How many s, p, d, f and g electrons does At¹⁶⁺ have?

The astatine ion At¹⁶⁺ has 69 electrons and a fixed nucleus, with H = Σᵢ(−½∇ᵢ² − 85/rᵢ) + W (continuum, nonrelativistic, atomic units), where W sums 1/rᵢⱼ over 2346 pairs. Let n count the electrons with orbital angular momentum l. Bound ⟨n⟩ in an exact ground state, of energy E.

Bounds are rounded outwards (lower ones down, upper ones up). The gap and percentages come from the printed numbers.

The Hartree–Fock determinant [Xe] 4f¹⁴ 5d ²D gives E ≤ −21184. So for any number t, a lower bound L on H + tn gives, in the ground state, t⟨n⟩ ≥ L − E ≥ L + 21184. Smearing the 69 electrons to Gaussians of width s lowers their repulsion, and their difference from a screening charge (charges q shaped like exp(−r²/a²)) has a positive Coulomb energy. Dropping that square gives Onsager's inequality W ≥ Σᵢu(rᵢ) − D, with u(r) = maxₛ[Σq erf(r/√(a² + s²))/r − 1/(√(2π)s)] and D = ΣΣqq′/√(π(a² + a′²)). That leaves independent electrons, whose lowest levels we add up. At t = 0, (q, a) = (3.5, 0.024), (13.2, 0.085), (29.4, 0.25), (22.6, 0.56) gives D ≤ 7451.58 (the unrounded sum of self-energies near 204, 818, 1379, 364 and cross terms near 590, 462, 159, 1658, 594, 1223). At a few radii, with one term for each Gaussian and the smeared electron's self-energy last, adding the terms as rounded:

r | best s | u(r) | screened charge 85 − ru
0.01 | 0.013 | 138 + 172 + 132 + 46 − 31 = 457 | 80.4
0.03 | 0.017 | 99 + 165 + 132 + 45 − 23 = 418 | 72.5
0.1 | 0.037 | 35.0 + 115.2 + 124.7 + 45.0 − 10.8 = 309.1 | 54.1
0.3 | 0.086 | 11.7 + 44.0 + 87.4 + 41.1 − 4.6 = 179.6 | 31.1
1 | 0.34 | 3.50 + 13.20 + 29.38 + 21.90 − 1.17 = 66.81 | 18.2

Lower bounds on the filled levels of −½∇² − 85/r + u are 1s² −3169.55, 2s² −554.27, 2p⁶ −536.68, 3s² −145.76, 3p⁶ −136.98, 3d¹⁰ −120.21, 4s² −44.09, 4p⁶ −40.07, 4d¹⁰ −32.50, 4f¹⁴ −22.09, 5s² −17.42, 5p⁶ −15.83, 5d −13.00, so E ≥ −14088.90 − 7451.58 ≥ −21541. That gap, 357 or 1.7% of the upper bound's size, gets divided by t, so t can't be small, while a large t distorts the atom.

The term tn shifts every level of one l by t, so t > 0 bounds the count from below and t < 0 from above. Each time the screening is refitted and the levels are refilled. An l that the determinant leaves empty is only lowered. The table has the best t tried from a round series, and, if that gives information, a smaller and a larger one.

l | t | L | count
s | 200 | −20397 | ≥ 3.9
s | 500 | −19197 | ≥ 3.9
s | 1000 | −18087 | ≥ 3.0
s | −20 | −21807 | ≤ 31.2
s | −50 | −22496 | ≤ 26.3
s | −100 | −24362 | ≤ 31.8
p | 70 | −20501 | ≥ 9.7
p | 150 | −19614 | ≥ 10.4
p | 300 | −18714 | ≥ 8.2
p | −20 | −22072 | ≤ 44.4
p | −50 | −23207 | ≤ 40.5
p | −100 | −25729 | ≤ 45.5
d | 50 | −20781 | ≥ 8.0
d | 100 | −20281 | ≥ 9.0
d | 200 | −19938 | ≥ 6.2
d | −20 | −22117 | ≤ 46.7
d | −50 | −23359 | ≤ 43.5
d | −100 | −25864 | ≤ 46.8
f | 3000 | −21331 | ≥ −0.1 (no information)
f | −15 | −21828 | ≤ 43.0
f | −30 | −22198 | ≤ 33.8
f | −70 | −23691 | ≤ 35.9
g | −15 | −21589 | ≤ 27.0
g | −30 | −21822 | ≤ 21.3
g | −70 | −23073 | ≤ 27.0

With the p levels raised by 150, (q, a) = (2.4, 0.02), (11.3, 0.073), (25.9, 0.23), (29.3, 0.64) gives D ≤ 6551.09 and, per electron, the lower bounds 1s² −3201.44, 2s² −579.54, 2p⁶ −413.26, 3s² −163.50, 3d¹⁰ −139.93, 4s² −53.68, 4d¹⁰ −42.47, 4f¹⁴ −32.60, 5s² −20.64, 5d¹⁰ −15.80, 5f⁹ −11.84, so H + tn ≥ −13062.12 − 6551.09 ≥ −19614. Compared with t = 0, the filling has 9 more in 5d and 9 more in 5f, with 6 fewer in 3p, 6 fewer in 4p and 6 fewer in 5p. Hence the p count is ≥ (−19614 + 21184)/150 ≥ 10.4.

With the d levels raised by 100, (q, a) = (2.9, 0.022), (10.4, 0.073), (27.7, 0.21), (27.6, 0.64) gives D ≤ 6938.41 and, per electron, the lower bounds 1s² −3182.27, 2s² −565.61, 2p⁶ −548.33, 3s² −155.12, 3p⁶ −146.51, 4s² −50.89, 4p⁶ −46.90, 3d¹⁰ −30.10, 4f¹⁴ −29.12, 5s² −20.03, 5p⁶ −18.32, 5f¹¹ −11.37, so H + tn ≥ −13341.95 − 6938.41 ≥ −20281. Compared with t = 0, the filling has 11 more in 5f, with 10 fewer in 4d and 1 fewer in 5d. Hence the d count is ≥ (−20281 + 21184)/100 ≥ 9.0.

With the g levels lowered by 30, (q, a) = (4, 0.026), (16.1, 0.095), (26.9, 0.3), (21.3, 0.83) gives D ≤ 6519.84 and, per electron, the lower bounds 1s² −3189.75, 2s² −574.14, 2p⁶ −556.42, 3s² −164.46, 3p⁶ −155.83, 3d¹⁰ −139.47, 4s² −56.48, 4p⁶ −52.52, 4d¹⁰ −45.19, 5g¹⁸ −39.85, 6g⁵ −35.89, so H + tn ≥ −15301.63 − 6519.84 ≥ −21822. Compared with t = 0, the filling has 18 more in 5g and 5 more in 6g, with 14 fewer in 4f, 2 fewer in 5s, 6 fewer in 5p and 1 fewer in 5d. Hence the g count is ≤ (−21822 + 21184)/(−30) ≤ 21.3.

Taking the best rows, and that each count lies between 0 and 69:

l | determinant | certified
s | 2 + 2 + 2 + 2 + 2 | 3.9 to 26.3
p | 6 + 6 + 6 + 6 | 10.4 to 40.5
d | 10 + 10 + 1 | 9.0 to 43.5
f | 14 | 0.0 to 33.8
g | 0 | 0.0 to 21.3

The lower bounds account for 23.3 of the 69 electrons, or 34%. The table shows a positive mean count for s, p and d, and leaves that open for f and g.